Ground-state bootstrap of a soft mode with two components

On the whole of ℝ², with ħ = 1, H = ½(p_x² + p_y²) + V and
  V = 0.25(x² + y²) + (x² + y²)² + 0.5x²y² + 0.1(x² + y²)³.
Bound the ground energy E₀ on both sides.

Bounds, including derived ones, are rounded outwards (lower ones down, upper ones up). Widths, growth factors and percentages come from the printed numbers, and keep two significant digits.

Expanded, V = 0.1x⁶ + 0.3x⁴y² + 0.3x²y⁴ + 0.1y⁶ + x⁴ + 2.5x²y² + y⁴ + 0.25x² + 0.25y². The ground state is invariant under y → −y, x → −x and (x, y) → (y, x). The partial derivatives of V are
  V_x = 0.6x⁵ + 1.2x³y² + 0.6xy⁴ + 4x³ + 5xy² + 0.5x
  V_y = 0.6x⁴y + 1.2x²y³ + 0.6y⁵ + 5x²y + 4y³ + 0.5y
Stationarity, ⟨[H, O]⟩ = 0, gives
  O = xp_x: ⟨p_x²⟩ = 0.6⟨x⁶⟩ + 1.2⟨x⁴y²⟩ + 0.6⟨x²y⁴⟩ + 4⟨x⁴⟩ + 5⟨x²y²⟩ + 0.5⟨x²⟩
So E₀ = ⟨ε⟩, with ε = 0.4x⁶ + 1.2x⁴y² + 1.2x²y⁴ + 0.4y⁶ + 3x⁴ + 7.5x²y² + 3y⁴ + 0.5x² + 0.5y².

Every state has ⟨O†O⟩ ≥ 0, and the ground state also has ⟨O†[H, O]⟩ ≥ 0, as O cannot lower its energy. For O = ∂_x + W, with a polynomial W, these are ⟨P⟩ ≥ 0 and ⟨N⟩ ≥ 0, where
  P = xV_x + W² − W_x, N = ½V_xx − 2WV_x + 0.5|∇W|², and likewise in the other variables.

From below:
  O = ∂_x + 1.7x + 0.4x³ + 0.49xy²: P₁ = 0.76x⁶ + 1.592x⁴y² + 0.8401x²y⁴ + 5.36x⁴ + 6.666x²y² + 2.19x² − 0.49y² − 1.7
  O = ∂_y + 1.7y + 0.49x²y + 0.4y³: P₂ = 0.8401x⁴y² + 1.592x²y⁴ + 0.76y⁶ + 6.666x²y² + 5.36y⁴ − 0.49x² + 2.19y² − 1.7
  ε − 0.5P₁ − 0.5P₂ = 0.02x⁶ − 0.01605x⁴y² − 0.01605x²y⁴ + 0.02y⁶ + 0.32x⁴ + 0.834x²y² + 0.32y⁴ − 0.35x² − 0.35y² + 1.7
This equals 1.604 + 0.12x²y² + Σ vᵀGv, where the positive pivots of G's Gaussian elimination show that it is a sum of squares:
  v = (y², x², 1), G = [0.34, 0.337, −0.178; 0.337, 0.34, −0.178; −0.178, −0.178, 0.096], pivots ≈ 0.34, 0.0060, 0.0024
  v = (xy², x³, x), G = [0.02395, −0.019525, 0.01; −0.019525, 0.02, −0.01; 0.01, −0.01, 0.006], pivots ≈ 0.024, 0.0041, 9.9×10⁻⁴
  v = (y³, x²y, y), G = [0.02, −0.02, −0.01; −0.02, 0.023, 0.01; −0.01, 0.01, 0.006], pivots ≈ 0.020, 0.0030, 0.0010
Hence E₀ ≥ 1.604.

From above:
  O = ∂_x + 2.8x: N₃ = −3.36x⁶ − 6.72x⁴y² − 3.36x²y⁴ − 20.9x⁴ − 26.2x²y² + 0.3y⁴ + 3.2x² + 2.5y² + 4.17
  O = ∂_y + 2.8y: N₄ = −3.36x⁴y² − 6.72x²y⁴ − 3.36y⁶ + 0.3x⁴ − 26.2x²y² − 20.9y⁴ + 2.5x² + 3.2y² + 4.17
  −ε − 0.2N₃ − 0.2N₄ = 0.272x⁶ + 0.816x⁴y² + 0.816x²y⁴ + 0.272y⁶ + 1.12x⁴ + 2.98x²y² + 1.12y⁴ − 1.64x² − 1.64y² − 1.668
This equals −2.21 + Σ vᵀGv:
  v = (y², x², 1), G = [1.44, 1.43, −0.87; 1.43, 1.44, −0.87; −0.87, −0.87, 0.542], pivots ≈ 1.4, 0.020, 0.015
  v = (xy², x³, x), G = [0.916, −0.052, 0.03; −0.052, 0.272, −0.16; 0.03, −0.16, 0.1], pivots ≈ 0.92, 0.27, 0.0059
  v = (y³, x²y, y), G = [0.272, −0.05, −0.16; −0.05, 0.92, 0.03; −0.16, 0.03, 0.1], pivots ≈ 0.27, 0.91, 0.0059
Hence E₀ ≤ 2.21.

From above:
  O = ∂_x + 0.3x + 1.7x³ + 2.3xy²: P₅ = 3.49x⁶ + 9.02x⁴y² + 5.89x²y⁴ + 5.02x⁴ + 6.38x²y² − 4.51x² − 2.3y² − 0.3
  O = ∂_x + 2.2x + 0.2x³ + 0.4xy²: N₆ = −0.24x⁸ − 0.96x⁶y² − 1.2x⁴y⁴ − 0.48x²y⁶ − 4.24x⁶ − 10.48x⁴y² − 6.64x²y⁴ − 16.12x⁴ − 20.04x²y² + 0.38y⁴ + 5.12x² + 3.38y² + 2.67
  O = ∂_y + 0.3y + 2.3x²y + 1.7y³: P₇ = 5.89x⁴y² + 9.02x²y⁴ + 3.49y⁶ + 6.38x²y² + 5.02y⁴ − 2.3x² − 4.51y² − 0.3
  O = ∂_y + 2.2y + 0.4x²y + 0.2y³: N₈ = −0.48x⁶y² − 1.2x⁴y⁴ − 0.96x²y⁶ − 0.24y⁸ − 6.64x⁴y² − 10.48x²y⁴ − 4.24y⁶ + 0.38x⁴ − 20.04x²y² − 16.12y⁴ + 3.38x² + 5.12y² + 2.67
  −ε − 0.5P₅ − 0.4N₆ − 0.5P₇ − 0.4N₈ = 0.096x⁸ + 0.576x⁶y² + 0.96x⁴y⁴ + 0.576x²y⁶ + 0.096y⁸ − 0.449x⁶ − 1.807x⁴y² − 1.807x²y⁴ − 0.449y⁶ + 0.786x⁴ + 2.152x²y² + 0.786y⁴ − 0.495x² − 0.495y² − 1.836
This equals −1.95 + Σ vᵀGv:
  v = (y⁴, x⁴, y², x², 1), G = [0.096, 0.08, −0.2245, −0.2235, 0.091; 0.08, 0.096, −0.2235, −0.2245, 0.091; −0.2245, −0.2235, 0.604, 0.591, −0.2475; −0.2235, −0.2245, 0.591, 0.604, −0.2475; 0.091, 0.091, −0.2475, −0.2475, 0.114], pivots ≈ 0.096, 0.029, 0.034, 0.021, 0.011
  v = (xy³, x³y, xy), G = [0.576, 0.4, −0.68; 0.4, 0.576, −0.68; −0.68, −0.68, 0.97], pivots ≈ 0.58, 0.30, 0.022
Hence E₀ ≤ 1.95.

Give weight 1 to x and y and weight 3 to each momentum. Both conditions, for all O up to a total weight, and stationarity, for products of two such O, form a semidefinite program in the moments. Its least and greatest ⟨H⟩ bound E₀, and its duals are checked exactly. The width between the bounds is relative to the zero-point energy, E₀ − min V ≈ 1.68.

constraints | free moments | lower | upper | width | seconds
⟨V⟩ with position moments only | 5 | 0 | none | — | 0.02
weight 3, without ⟨O†[H, O]⟩ ≥ 0 | 5 | 1.608 | none | — | 0.03
weight 3 (12 operators) | 7 | 1.608 | 2.07 | 0.28 | 0.06
weight 4 (21 operators) | 12 | 1.68107 | 1.6909 | 0.0059 | 0.1
weight 5 (33 operators) | 18 | 1.682041 | 1.68225 | 1.2×10⁻⁴ | 0.2
weight 6 (51 operators) | 24 | 1.68206934 | 1.6820740 | 2.8×10⁻⁶ | 0.3
weight 7 (75 operators) | 33 | 1.68206936 | 1.68206937 | 6.0×10⁻⁹ | 0.5

Trial states give E₀ ≤ 1.6900 (Hartree product) and E₀ ≤ 1.68206937 (44 oscillator states a variable). The bootstrap's upper bound passes the first at weight 5.

With constraints left out at weight 5, each bound's distance from the opposite end of the best interval, [1.68206936, 1.68206937], grows by the factor in brackets:

restriction | lower | upper
momenta appear in no product | 1.6809 (×41) | 1.87 (×1000)
no O above weight 3 mixes variables | 1.6793 (×98) | 1.730 (×270)
⟨O†O⟩ only without momenta | 1.24 (×16000) | 1.730 (×270)
⟨O†[H, O]⟩ ≥ 0 only to weight 4, stationarity kept | 1.68109 (×35) | 1.68225 (×1.0)
⟨O†O⟩ only to weight 4 | 1.68190 (×6.0) | 1.6857 (×20)

The same constraints bound other means. The further columns are uncertified.

mean of | certified at weight 5 | a loose optimum at weight 3, without ⟨O†[H, O]⟩ ≥ 0 | Hartree product state
x² | [0.23157, 0.23180] | 0.26 | 0.23
x²y² | [0.04888, 0.04903] | 0 within 10⁻⁴ | 0.053
x⁴ | [0.14888, 0.14911] | 0.14 | 0.15
p_x² | [1.09853, 1.09864] | 1.07 | 1.10

The covariance of x² and y² is in [−0.00486, −0.00459], so they are anticorrelated. The variance of x is at least 0.231, so the dipole sum rule makes its polarizability at least 4 × 0.231² ≥ 0.213. A Gaussian with variances 0.22 and 0.22 gives E₀ ≤ 1.7089, above the best upper bound by 1.6% of the zero-point energy.